Sharing out the kinetic energy in H₆⁵⁺ as a trigonal prism

Nuclei 1–3 (charge 1) are at height z = 1.5, 1.5 from the z axis, at azimuths 0°, 120° and 240°; nuclei 4–6 (charge 1) are at height z = −1.5, 1.5 from the z axis, at azimuths 0°, 120° and 240°. They are held fixed. An electron in ℝ³, at distances r₁, …, r₆ from them, has H = −½Δ − 1/r₁ − … − 1/r₆ in atomic units. How well do fragments of fewer than 6 nuclei bound its ground energy E from below?

Bounds are rounded outwards (lower ones down, upper ones up), and distances before "or more" down. Gaps, and the percentages of them closed, come from the printed bounds.

The point group D₃h makes all 6 sites equivalent. The distances are
site | to 1 | to 2 | to 3 | to 4 | to 5 | to 6
1 | 0 | 2.60 | 2.60 | 3 | 3.97 | 3.97

If H is an average of Hamiltonians with charges on fewer sites, E is at least the average of their ground energies, since H's ground state is a trial state for each of these fragments. If each fragment's weight is shared among its images under D₃h, it's enough to match the total charge 6 on {1–6}. Single atoms do best with charge 6 each, which gives E ≥ −18. For more sites, a search with linear programs picks weights, and charges in steps of 0.5. Pairs are certified in spheroidal coordinates, larger fragments by Birman–Schwinger.

With nearest-neighbour pairs:
−½Δ − 3/r₁ − 3/r₂ (sites 2.60 apart) ≥ −5.682, weight 1
Its images average to H, so E ≥ −5.682.

With all pairs:
−½Δ − 3/r₁ − 3/r₅ (sites 3.97 apart) ≥ −5.258, weight 1
Its images average to H, so E ≥ −5.258.

With triples:
−½Δ − 2/r₁ − 2/r₂ − 2/r₆ (sites 2.60, 3.97, 3.97 apart) ≥ −3.382, weight 1
Its images average to H, so E ≥ −3.382.

With quadruples:
−½Δ − 1.5/r₁ − 1.5/r₂ − 1.5/r₄ − 1.5/r₆ (sites 2.60, 3, 3.97, 3.97, 3.97, 2.60 apart) ≥ −2.757, weight 1
Its images average to H, so E ≥ −2.757.

With quintuples:
−½Δ − 1/r₁ − 1/r₂ − 1/r₃ − 1/r₄ − 1/r₅ (sites 2.59 or more apart) ≥ −2.087, weight 3/5
−½Δ − 1.5/r₁ − 1.5/r₂ − 1.5/r₃ − 1.5/r₄ − 1.5/r₅ ≥ −3.431, weight 2/5
The charges add up: (3/5)(5) + (2/5)(7.5) = 6 on {1–6}. So E ≥ −(3/5)(2.087) − (2/5)(3.431) ≥ −2.625.

All 6 nuclei together, with 18 Sturmian shells each, give −2.4563 ≤ E ≤ −2.4545 in 2.5 s. Gaps are measured from −2.4545.
fragments | site sets tried | lower | gap/(−E) | previous gap closed | added time
atoms | 1 | −18 | 633% | – | –
nearest-neighbour pairs | 1 | −5.682 | 131% | 79% | 70 ms
all pairs | 3 | −5.258 | 114% | 13% | 0.1 s
triples | 3 | −3.382 | 38% | 67% | 4.7 s
quadruples | 3 | −2.757 | 12% | 67% | 5.6 s
quintuples | 1 | −2.625 | 6.9% | 44% | 4.9 s

By weight, the chosen pairs are 3.97 apart, against 3.23 over all 15 pairs. Searching again without one pair and its equivalents takes −5.258 to −5.511 for {1,5}. The pair bound lets each fragment choose its own state, with these uncertified moments:
state | ⟨−½Δ⟩ | ⟨1/r⟩ at 1–6
{1,5}, charges 3, 3 | 4.49 | 1.62
all 6 | 0.42 | 0.479
On average they pay 4.49 of kinetic energy for 9.75 of attraction, where the real state pays 0.42 for 2.9.

The nuclei repel by at least 4.821, so the −5.258 from all pairs, unlike the atoms' bound, puts this geometry above −0.5, the energy of hydrogen and 5 distant bare nuclei.